Casimir bounds for Mn₆ as a ring of 6 with second-neighbour bonds

Sites 1, 3, 4, 6 are Mn³⁺ (s = 2); sites 2, 5 are Mn⁴⁺ (s = 3/2). H = Σ J Sᵢ·Sⱼ over 12 bonds (model values, cm⁻¹):
J = 40 on 1–2, 1–5, 2–3, 2–4, 2–6, 3–5, 4–5, 5–6
J = 20 on 1–3, 1–6, 3–4, 4–6
Bound E₀, the lowest of its 10,000 energies, by splitting H into solvable pieces.

Bounds are rounded outwards (lower ones down, upper ones up). Gaps come from the printed bounds.

If H is a sum of pieces, E₀ is at least the sum of their lowest eigenvalues. S(A) sums the spins on the sites A, so S(A)² = Σ s(s+1) + 2Σ Sᵢ·Sⱼ. Two such spins of sizes a and b, coupled to c (written a ⊗ b → c), have S(A)·S(B) = [c(c+1) − a(a+1) − b(b+1)]/2. Images are under the 16 symmetries generated by (3 6), (2 5) and (1 3)(4 6).

Minimizing each bond, E₀ ≥ −8×40×(3/2)×(2 + 1) − 4×20×2×(2 + 1) = −1920. That would need S₁·S(2,3,5,6) = −2×4.5 − 2×6 = −21, below its minimum −16.

A star is a site with some of its neighbours. A linear program shares the couplings among stars:
  10 S₁·S(2,3,5,6) ≥ −10×2×(7 + 1) = −160; likewise S₃·S(1,2,4,5), S₄·S(2,3,5,6) and S₆·S(1,2,4,5)
  30 S₂·S(1,3,4,6) ≥ −30×(3/2)×(8 + 1) = −405; likewise S₅·S(1,3,4,6)
Pairs in several pieces get their full J: 30 + 10 = 40 on 1–2; 2×10 = 20 on 1–3 (and pairs equivalent by symmetry). So E₀ ≥ −4×160 − 2×405 = −1450. No weights do better: ⟨Sᵢ·Sⱼ⟩ = −3.375 on 1–2, 1–5, 2–3, 2–4, 2–6, 3–5, 4–5, 5–6; −4.625 on 1–3, 1–6, 3–4, 4–6 obeys all such inequalities at this energy. But it makes S(1,2,3)² = 15.75 + 2×(−2×3.375 − 4.625) = −7, below its minimum 0.75.

Adding triangles:
  20 S₂·S(1,3,4,6) ≥ −20×(3/2)×(8 + 1) = −270; likewise S₅·S(1,3,4,6)
  5 S(1,2,3)² ≥ 5×(1/2)×(3/2) = 3.75 [8 images]
Pairs in several pieces get their full J: 20 + 2×10 = 40 on 1–2; 2×10 = 20 on 1–3 (and pairs equivalent by symmetry). Subtract the squares' s(s+1) terms, 40×3.75 + 80×6 = 630. So E₀ ≥ −2×270 + 8×3.75 − 630 = −1140. Bicliques such as S(1,4)·S(2,3,5,6) gain nothing.

S(A)², S(B)² and S(A)·S(B) commute, so mixed pieces are solvable too, bonded or not:
  40 S₂·S(1,3,4,6) + 5 S(1,3,4,6)² is least at 3/2 ⊗ 6 → 9/2: 40×(−10.5) + 5×42 = −210 [2 images]
  −20 S₁·S₄ ≥ −20×2×2 = −80; likewise S₃·S₆
Pairs in several pieces get their full J: 2×10 = 20 on 1–3; 2×10 − 20 = 0 on 1–4 (and pairs equivalent by symmetry). Subtract the squares' s(s+1) terms, 40×6 = 240. So E₀ ≥ −2×210 − 2×80 − 240 = −820.

Any state's mean energy bounds E₀ from above. A collinear state with 2, 5 down frustrates 1–3, 1–6, 3–4, 4–6 and gives −8×120 + 4×80 = −640. In a coupled state Sᵢ acts as gᵢS(A) (projection theorem), with g = 1 at first. Joining A to B adds the energy K times the product S(A)·S(B), where K = Σ J gᵢgⱼ over the bonds between them:
  Align S(1,4) to 4: g = 1/2.
  Align S(2,5) to 3: g = 1/2.
  Align S(3,6) to 4: g = 1/2.
  S(1,4) with S(3,6), 4 ⊗ 4 → 6: product (42 − 20 − 20)/2 = 1, K = 4×20×(1/2)×(1/2) = 20, energy 20; g scales by 1/2 and 1/2.
  S(1,3,4,6) with S(2,5), 6 ⊗ 3 → 3: product (12 − 42 − 12)/2 = −21, K = 8×40×(1/4)×(1/2) = 40, energy −840.
So E₀ ≤ 20 − 840 = −820, with S = 3.

method | certified E₀ | relative gap to −820.00
12 bonds | ≥ −1920.00 | 134%
+ 66 stars | ≥ −1450.00 | 77%
+ 8 triangles | ≥ −1140.00 | 39%
+ 30 bicliques | ≥ −1140.00 | 39%
4 pieces as above | ≥ −820.00 | 0
SDP, ⟨O†O⟩ ≥ 0 for O linear in the spins (4 moments, <0.1 s) | ≥ −1080.01 | 32%
SDP, O quadratic (24 moments, <0.1 s) | ≥ −822.51 | 0.31%
collinear | ≤ −640.00 | 22%
coupled | ≤ −820.00 | 0

The bounds meet: E₀ = −820 cm⁻¹ exactly, and the coupled state minimizes every piece of the last split at once.